Is there a gap in a chain that penalizes one entangled pair state?

Each site of an infinite chain has the states |0⟩, |1⟩, |2⟩, and H = Σhᵢ, where hᵢ acts on 2 consecutive sites as P₁ + P₂, with orthogonal projectors on
P₁: 2|01⟩ + |12⟩ + 2|20⟩
P₂: |21⟩
Bound Δ, the infimum of the positive spectrum over all finite defects and domain walls between zero-energy states.

Lower bounds on the levels εₘ are rounded down.

Up to period 3, the repeating patterns on which no term acts are 0, 1 and 2.

On 3 sites, h₁+h₂ splits the strings on which it acts into connected classes:
001 012 020 122 202 (and 1 more with this spectrum): [[4,2,4,0,0], [2,5,2,2,4], [4,2,4,0,0], [0,2,0,1,2], [0,4,0,2,4]]/9, eigenvalues 0 (×3), 7/9, 11/9
011 121 201 212 220: [[4,2,4,0,0], [2,10,2,0,0], [4,2,8,2,4], [0,0,2,10,2], [0,0,4,2,4]]/9, characteristic polynomial x(9x² − 14x + 4)(9x² − 22x + 12), eigenvalues 0, (7 − √13)/9, (11 − √13)/9, (7 + √13)/9, (11 + √13)/9
021 (and 3 more with this spectrum): 1

Lower bounds. Let εₘ be the least nonzero level of m consecutive terms with open ends. Terms more than 1 apart commute, so their products are ≥ 0, and ‖h‖ ≤ 1. Squaring the block and adding its translates, as Knabe did, then gives Δ ≥ (mεₘ − 1)/(m − 1), which no length below makes positive. A semidefinite program also looks for a γ for which H² − γH splits into positive m-term pieces and positive distant products, so Δ ≥ γ.
m | largest matrix | εₘ ≥ | in the class of | unknowns in the program | γ | seconds
2 | 5 | 0.3771 | 011 | 2 | fails (≈ −0.25) | 0.02
3 | 15 | 0.2357 | 0111 | 20 | none | 0.04
4 | 29 | 0.1571 | 01111 | 159 | none | 0.1
5 | 87 | 0.1113 | 011111 | – | not run | 0.09
6 | 181 | 0.0826 | 0111111 | – | not run | 0.3

Upper bounds. H maps a finite defect in such patterns only to other shapes and positions of it, and any positive level among these is at least Δ (z is the Bloch phase per step, tried at ±1). A search of hundreds of defects for low levels gave these examples:
- …000 1 222… and …000 20 222… form a closed class, which travels in steps of 1. On it 9H = [[5+2z+2z⁻¹,4+2z⁻¹], [4+2z,4]]. At z = −1 there is 1 zero mode, and the next level is 5/9.
- …222 0 111… and …222 12 111… form a closed class, which travels in steps of 1. On it 9H = [[8+4z+4z⁻¹,2+2z⁻¹], [2+2z,19]]. Its rank is 1 at z = −1, with null vector (1, 0), but 2 at z = 1. So a band rises continuously from zero, as about 0.42 times the squared change in wave number.

Hence Δ = 0, and no block of any length could give a positive bound.